The ground-state spin of spins 5/2 on a singly bridged pair of triangles

All 6 sites have spin s = 5/2. H = Σ J Sᵢ·Sⱼ over 7 bonds:
J = 2 on 1–2, 1–3, 2–3, 4–5, 4–6, 5–6
J = −1 on 3–4
Without diagonalizing, which total spin from 0 to 15 has the least energy E(S)? M is the total Sᶻ.

Bounds are rounded outwards (lower ones down, upper ones up). Differences and the percentage come from the printed bounds.

Lieb–Mattis fails on the loop 1–2–3–1, with its 3 antiferromagnetic bonds. A best collinear state turns 3, 4 down and frustrates 1–2, 5–6, for an energy −81.25 + 2×25 = −31.25 and |M| = 5. Others tie with it at |M| = 0.

S(A) sums the spins on the sites A, and a ⊗ b → c gives the sizes of two spins and of their sum. In a coupled state Sᵢ acts as gᵢS(A) (projection theorem), with g = 1 at first. Joining A to B adds the energy K times the product S(A)·S(B), where K = Σ J gᵢgⱼ over the bonds between them:
  S₅ with S₆, 5/2 ⊗ 5/2 → 3: product (12 − 8.75 − 8.75)/2 = −2.75, K = 2, energy −5.5; g scales by 1/2 and 1/2.
  S₄ with S(5,6), 5/2 ⊗ 3 → 1/2: product (0.75 − 8.75 − 12)/2 = −10, K = 2×2×(1/2) = 2, energy −20; g scales by (8.75 − 10)/0.75 = −5/3 and 8/3.
  S₁ with S₂, 5/2 ⊗ 5/2 → 2: product (6 − 8.75 − 8.75)/2 = −5.75, K = 2, energy −11.5; g scales by 1/2 and 1/2.
  S(1,2) with S(4,5,6), 2 ⊗ 1/2 → 5/2: product (8.75 − 6 − 0.75)/2 = 1, K = 0, energy 0; g scales by (6 + 1)/8.75 = 4/5 and 1/5.
  S(1,2,4,5,6) with S₃, 5/2 ⊗ 5/2 → 0: product (0 − 8.75 − 8.75)/2 = −8.75, K = 2×2×(2/5) − 1×(−1/3) = 29/15, energy −203/12.
So min E ≤ −5.5 − 20 − 11.5 − 203/12 = −647/12, with S = 0. A matrix-product state certifies E(0) ≤ −55.458. Any sector with a lower bound above that is out.

Split H − 3M into solvable pieces, whose minima add up to a lower bound. M′ is a piece's own M:
  −S₃·S₄ is least at 5/2 ⊗ 5/2 → 5: −6.25
  S(1,2,3)² − 3M′ is least at spin 1/2: 0.75 − 3×(1/2) = −0.75; likewise S(4,5,6)²
The pieces' fields total 3 on every site. Subtract the squares' s(s+1) terms, 52.5. The sum is −6.25 − 2×0.75 − 52.5 = −60.25, so at M = S, E(S) ≥ −60.25 + 3S. That reaches −55.458 at S ≈ 1.60, and excludes S ≥ 2.

A moment bound minimizes ⟨H⟩ requiring only ⟨O†O⟩ ≥ 0 for spin polynomials O of a given degree (at degree 3, scalars and vectors on connected sites), and that S² acts as S(S+1) in the moments used. Optimality adds two facts about a sector's lowest state: ⟨[H, Sᵢ·Sⱼ×Sₖ]⟩ = 0, and ⟨[O, [H, O]]⟩ ≥ 0 for O = Σ c Sᵢ·Sⱼ. Certified bounds on E(S) (costs are for S = 0):
S | multiplets | degree 1 (5 moments, <0.1 s) ≥ | degree 2 (33, <0.1 s) ≥ | + optimality (33, <0.1 s) ≥ | + degree 3 (83, 0.1 s) ≥ | trial ≤
0 | 111 | −61.251 | −56.301 | −56.300 | −56.111 | −55.458
1 | 315 | −60.251 | −55.366 | −55.360 | −55.218 | −55.211
The spins not listed are already excluded.

Degree 1 removes none; degree 2 removes S = 1. E(0) is enclosed to 0.653 (1.2% of 55.458). So the ground state has S = 0. The lowest level of another spin lies between −55.218 + 55.458 = 0.24 and −55.211 + 56.111 = 0.9 higher. In H − hM, no higher spin crosses before h = 0.24.

Uncertified, symmetrized ⟨Sᵢ·Sⱼ⟩ at S = 0 in the last relaxation (trial state in brackets), for one bond of each symmetry class: −4.38 (−4.25) on 1–2, −4.18 (−4.14) on 1–3, 5.17 (5.31) on 3–4.